Weighted clusters for the spin-1/2 Heisenberg model on a bond-depleted body-centred cubic lattice, J = (0.4, −0.2, 1)

Spins 1/2 sit on an infinite body-centred cubic lattice with 1/3 of its bonds removed. Its 3D cell has three sites (A, B1, B2), and B2(1,1,0) is B2 shifted by (1,1,0) cells. Each cell's eight bonds form three symmetry classes:
class 1, J₁ = 0.4: B1–B2, B1–B2(1,1,0) (making chains)
class 2, J₂ = −0.2: A–B1(1,0,0), A–B1(0,−1,0), A–B2(1,0,1), A–B2(0,−1,1) (making one-dimensional strands)
class 3, J₃ = 1: A–B1, A–B2(0,0,1) (making three-site paths)
H = Σ J Sᵢ·Sⱼ counts each bond once, with ħ = 1. Bound the ground-state energy per site, e.

Bounds are rounded outwards (lower ones down, upper ones up). Unless stated otherwise, gaps and percentages come from the printed numbers.

Let c₁, c₂, c₃ be the means of ⟨S·S⟩ over each class. Then e = (4/15)c₁ − (4/15)c₂ + (2/3)c₃. Adding angular momenta shows −c₂ ≥ −1/4 on a bond, 2c₃ ≥ −1 on a two-arm star (A, B1, B2(0,0,1)) and 2c₁ + c₃ ≥ −5/4 on a three-arm star (B1, A, B2, B2(1,1,0)). Multiplying by 4/15, 4/15 and 2/15 and summing gives e ≥ −0.5000.

Any state bounds e from above. These repeat a unit along the given cell vectors, perhaps with commuting or disjoint gates on top, so that interval arithmetic can evaluate them on the infinite lattice.
optimized unit | repeated by | e ≤
six unentangled spins | (1,1,0) (1,0,−1) (1,−1,0) | −0.3 + 10⁻⁶
six spins with 16 commuting gates exp(−iθSᶻSᶻ), one a bond, in local axes | (1,1,0) (1,0,−1) (1,−1,0) | −0.4032
one 12-site cluster | (2,0,0) (1,0,−1) (0,2,0) | −0.4050
one 12-site cluster joined by two 4-site gates | (2,0,0) (1,0,−1) (0,2,0) | −0.4111

For Anderson's cluster bound, spread one cell's total couplings, 0.8 for c₁, −0.8 for c₂ and 2 for c₃, over the matching terms in a cluster, to make an operator W. Averaged over its symmetry copies, ⟨W⟩ = 3e in the ground state, so e ≥ λ/3 for its lowest eigenvalue λ. The weights can be tuned, and other terms added with weights that cancel over equivalent places, since neither changes that average. These are six of 48 clusters tried with tuned weights, each the best trade-off of bound and simplicity in its size range, except V, picked as a weaker contrast:
I, B1 with three of its five neighbours and two further sites: B1, A, B2, B2(1,1,0), A(0,1,−1), B2(0,0,1)
II, a class-3 bond with five of its nine neighbours and one further site: A, B1, B2(0,0,1), B2, B2(1,1,0), A(0,1,−1), B1(1,0,0), B1(0,−1,0)
III, a class-3 bond with seven of its nine neighbours and one further site: A, B1, B2(0,0,1), B2, B2(1,1,0), A(0,1,−1), B1(1,0,0), B1(0,−1,0), B2(1,0,1), B2(0,−1,1)
IV, a class-3 bond with seven of its nine neighbours and four further sites: A, B1, B2(0,0,1), B1(1,0,0), B1(0,−1,0), B2(1,0,0), A(−1,0,0), A(0,1,0), B2, B2(1,1,0), A(0,1,−1), A(0,0,−1), A(1,1,−1)
V, A with its six neighbours and six further sites: A, B1, B2(0,0,1), B1(1,0,0), B1(0,−1,0), B2(1,0,1), B2(0,−1,1), A(1,0,0), A(0,−1,0), A(−1,0,0), A(0,1,0), B2(1,0,0), B1(0,−1,1)
VI, A with its six neighbours and nine further sites: A, B1(1,0,0), B1(0,−1,0), B2(1,0,1), B2(0,−1,1), A(1,0,0), A(0,−1,0), B1(1,−1,0), B2(1,−1,1), A(1,−1,0), B1, B2(0,0,1), A(−1,0,0), A(0,1,0), B2(1,0,0), B1(0,−1,1)

The table has certified lower bounds on e, with the number of free weights in brackets. The gap is from a row's best bound to the best trial state's energy, relative to that energy's magnitude, 0.4111.
cluster | sites | bonds by class | equal weights | tuned weights | added pair terms | added four-site terms | gap | seconds
I | 6 | 2+2+2 | −0.4936 | −0.4830 (1) | none free | none free | 17% | 0.1
II | 8 | 2+4+2 | −0.4755 | −0.4582 (2) | −0.4582 (3) | none free | 11% | 0.2
III | 10 | 2+6+2 | −0.4696 | −0.4543 (3) | −0.4519 (8) | −0.4519 (32) | 9.9% | 0.4
IV | 13 | 4+10+4 | −0.5244 | −0.4519 (7) | −0.4441 (21) | not run | 8.0% | 4
V | 13 | 4+8+6 | −0.4710 | −0.4642 (2) | −0.4595 (5) | not run | 12% | 0.7
VI | 16 | 4+12+8 | −0.4696 | −0.4585 (4) | −0.4552 (15) | not run | 11% | 31
On IV, tuned weights close 64% of the gap from −0.5244 and added pair terms 6.9%. The 13 sites of IV beat the 16 of VI by 0.0111.

Number the sites of IV from 1 to 13. Each row's terms share its weight evenly.
for | terms | equal weight | mean in a ground state of that W | tuned weight
c₁ | 2–9, 2–10 | 0.4 | −0.151 | 0.77
c₁ | 4–6, 5–6 | 0.4 | −0.495 | 0.03
c₂ | 1–4, 1–5 | −0.16 | 0.151 | −0.501
c₂ | 2–7, 2–8 | −0.16 | 0.196 | −0.469
c₂ | 3–7, 3–8 | −0.16 | 0.190 | 0.144
c₂ | 6–12, 6–13 | −0.16 | 0.072 | 0.026
c₂ | 9–11, 10–11 | −0.16 | 0.111 | 0
c₃ | 1–2 | 0.5 | −0.456 | 1.159
c₃ | 1–3 | 0.5 | −0.517 | 0.666
c₃ | 9–12, 10–13 | 1 | −0.713 | 0.175
Equal weights let c₃ be −0.713 on 9–12 but −0.456 on the equivalent 1–2. Tuning gives these two terms the weights 0.088 and 1.2, and both means become −0.477 in a mixture of the tuned W's lowest states. For total Sᶻ = 1/2, 3/2, 5/2, 7/2, 9/2, W's lowest levels are −1.3556, −1.3556, −1.3281, −1.2802, −1.1783, and no other sector goes below the least of them. With these rounded weights, interval Cholesky factorization proves W ≥ −1.3557, so e ≥ −0.4519.

That optimum still tells apart operators that the lattice makes equivalent. Added terms equalize the sets (a), (b) and (c) in turn, each the best of up to four tried, using five of the 14 further free weights.
set | added terms | mean just before its turn | weight
(a) | S·S on 1–6 | −0.123 | 0.08
(a) | S·S on 2–11 | −0.150 | 0.05
(a) | S·S on 4–13, 5–12 | −0.296 | −0.04
(a) | S·S on 7–9, 8–10 | −0.249 | −0.09
(b) | S·S on 1–12, 1–13 | −0.151 | 0.04
(b) | S·S on 7–11, 8–11 | −0.348 | −0.04
(c) | S·S on 1–7, 1–8 | −0.162 | 0.08
(c) | S·S on 11–12, 11–13 | −0.276 | −0.08
The ten earlier weights are now 0.8, 0, −0.29, −0.52, 0.17, 0.02, −0.18, 1.15, 0.65, 0.2. With this rounding, W ≥ −1.3394, so e ≥ −0.4465, a gain of 0.0054. With unrounded weights, the three steps bring 65.2%, 16.4% and 18.4% of the gain. The table's −0.4441 comes from a separate certificate, with all 21 free weights tuned to seven decimals.

The best lower bound is the table's entry for IV with added pair terms, whose certificate isn't printed. So −0.4441 ≤ e ≤ −0.4111, which is 0.1111 to 0.1441 below the unentangled state's −0.3. Quantum Monte Carlo on 1152 sites at temperature 1/40 gives an uncertified −0.4151 ± 0.0001, 88% of the way from the lower bound to the upper.
uncertified mean | optimum of cluster IV | best trial state | difference × coefficient in e
c₁ | −0.3139 | −0.2618 | 0.0139
c₂ | 0.1644 | 0.1339 | 0.0081
c₃ | −0.4748 | −0.4585 | 0.0109
The last column adds up to 0.0329, which differs from cluster IV's gap of 0.0330 owing to rounding.

Retuning cluster IV, without added terms, at other values of J₁ gives these bounds, beside its uncertified means:
J₁ | e ≥ | c₁ | c₂ | c₃
−0.2 | −0.4023 | 0.19 | 0.19 | −0.49
0 | −0.3805 | 0.06 | 0.19 | −0.49
0.2 | −0.4109 | −0.29 | 0.18 | −0.49
0.6 | −0.4962 | −0.34 | 0.18 | −0.47
0.8 | −0.5429 | −0.36 | 0.18 | −0.45
1.2 | −0.6439 | −0.40 | 0.19 | −0.41
Used as a trial state at another J₁, the original ground state has energy e + ((2/3)c₁)(J₁ − 0.4), which can't be below that row's bound. Since e ≤ −0.4111, J₁ = 1.2 gives c₁ ≥ (−0.6439 + 0.4111)/(8/15) ≥ −0.437 and J₁ = 0 gives c₁ ≤ (−0.3805 + 0.4111)/(−4/15) ≤ −0.114.